³⁵P in the d5/2–s1/2–d3/2 shell model with a quadrupole force, spin 7/2

³⁵P is modelled as seven protons outside an inert ²⁸O core, in the finite basis of the orbits 0d5/2, 1s1/2 and 0d3/2 at ε = 0, 3.5 and 6 MeV. They interact only through the force −0.25 MeV·(r₁r₂/b²)² P₂(cos θ₁₂) between distinct nucleons, for oscillator orbitals of length b. Bound E, the lowest of the 23 levels with spin I = 7/2.

Bounds are rounded outwards (lower ones down, upper ones up). Gaps come from the printed numbers, and each set of other percentages is rounded to sum to 100%, counting any unlisted rest.

Diagonal elements of the interaction V, in MeV:
d5/2–d5/2, J = 0, 2, 4: −0.70, −0.07, 0.35
d5/2–s1/2, J = 2, 3: −0.10, 0.50
d5/2–d3/2, J = 1…4: −0.44, −0.05, 0.50, −0.10
s1/2–s1/2, J = 0: 0
s1/2–d3/2, J = 1, 2: 0.50, 0.10
d3/2–d3/2, J = 0, 2: −0.61, 0.37
Between J = 0 pairs in d5/2, s1/2, d3/2, V ≈ [−0.70, −0.87, −0.21; −0.87, 0, −0.71; −0.21, −0.71, −0.61].

Average over all determinants of (d5/2)⁶ (s1/2)¹. Pair counts times means of the unrounded V are 15·0.140 for d5/2–d5/2 and 6·0.250 for d5/2–s1/2. With Σε = 3.5, this centroid, taken without regard to spin, is 7.10.

H is the sum over 21 pairs of V + (ε₁ + ε₂)/6, whose lowest eigenvalues are at least −1.128 (J = 0), −0.559 (J = 2), 0.208 (J = 2) and 0.218 (J = 4). So E ≥ 21·(−1.128) ≥ −23.69. By Sasaki's bound one pair state holds at most (7 − 1)/2 = 3 pairs, so filling the multiplets gives E ≥ 3·(−1.128) + 15·(−0.559) + 3·0.208 ≥ −11.15.

Minimizing ⟨H⟩ over two-body density matrices that obey necessary conditions gives a lower bound. Coupled to good angular momentum, the matrix has 30 entries, with ⟨I²⟩ = 63/4 (which fixes the spin only on average). D, Q and G require ⟨O†O⟩ ≥ 0 for O = aa, a†a† and a†a, and T1 and T2 require ⟨O†O + OO†⟩ ≥ 0 for a†a†a† and a†a†a, in blocks labelled by the rank of O. Where a row's optimum clearly violates a block not yet imposed, one is named.
conditions | blocks, largest size | E ≥ | gap | violated eigenvalue | time
D | 5, 5 | −4.53 | 1004% | G(1): −2.2 | 10 ms
DQ | 10, 5 | 6.87 | 309% | G(1): −0.71 | 10 ms
DG | 11, 8 | 9.21 | 166% | Q(0): −0.23 | 20 ms
DQG | 16, 8 | 10.02 | 116% | T1(3/2): −0.059 | 30 ms
+T1 | 22, 10 | 10.35 | 96% | T2(3/2): −0.0094 | 40 ms
+T2 | 29, 32 | 10.37 | 95% | – | 0.1 s
From above, diagonalization (51 states, 20 ms) gives 11.93. So 10.37 ≤ E ≤ 11.93 MeV, with the lower bound from the +T2 row, whose own certificate isn't printed. Gaps to that upper bound are shares of 1.64 MeV, the depth of V's lowest eigenvalue.

In the trial state, the DQG certificate's squares make up its gap of 1.91 MeV (Q 86%, G 12%, D 2%). Of its 6 G blocks, these matter most. Listed, from unrounded values, are the lowest eigenvalue at the DQ optimum, the MeV lost if the block is dropped, its squares' value in the trial state, and the main transitions in its leading square.
block | eigenvalue | loss | value | transitions
(1) | −0.71 | 1.9 | 0.14 | 93% d3/2→d5/2
(2) | −0.38 | 0.45 | 0.09 | 89% d3/2→d5/2

The orbits' occupations (uncertified), and the number of pairs in the fullest J = 0 state:
optimum | d5/2 | s1/2 | d3/2 | pairs
DQ | 4.81 | 1.05 | 1.14 | 1.65
DQG | 5.43 | 0.67 | 0.90 | 0.83
+T1 | 5.33 | 1.00 | 0.67 | 0.78
+T2 | 5.34 | 0.95 | 0.71 | 0.78
diagonalization | 4.97 | 0.94 | 1.09 | 0.66

The lowest level of each of these spins, with the same H, has these two lower bounds and upper bound:
I | DQG | +T2 | E ≤
1/2 | 6.83 | 6.87 | 6.89
3/2 | 7.37 | 7.53 | 8.16
5/2 | 8.45 | 8.70 | 10.49
7/2 | 10.02 | 10.37 | 11.93
9/2 | 12.05 | 12.56 | 12.80
11/2 | 14.54 | 15.38 | 16.86
13/2 | 17.52 | 19.03 | 19.05
Above the I = 1/2 level, I = 3/2 lies at 0.64 to 1.29, I = 5/2 lies at 1.81 to 3.62 and I = 7/2 lies at 3.48 to 5.06 MeV, and I = 9/2, 11/2 and 13/2 lie above it too. A mixture of the I = 1/2 and 9/2 trial states has the same ⟨I²⟩ as I = 7/2 and an energy of at most 10.59, so no further positivity condition could lift that spin's bound above that energy.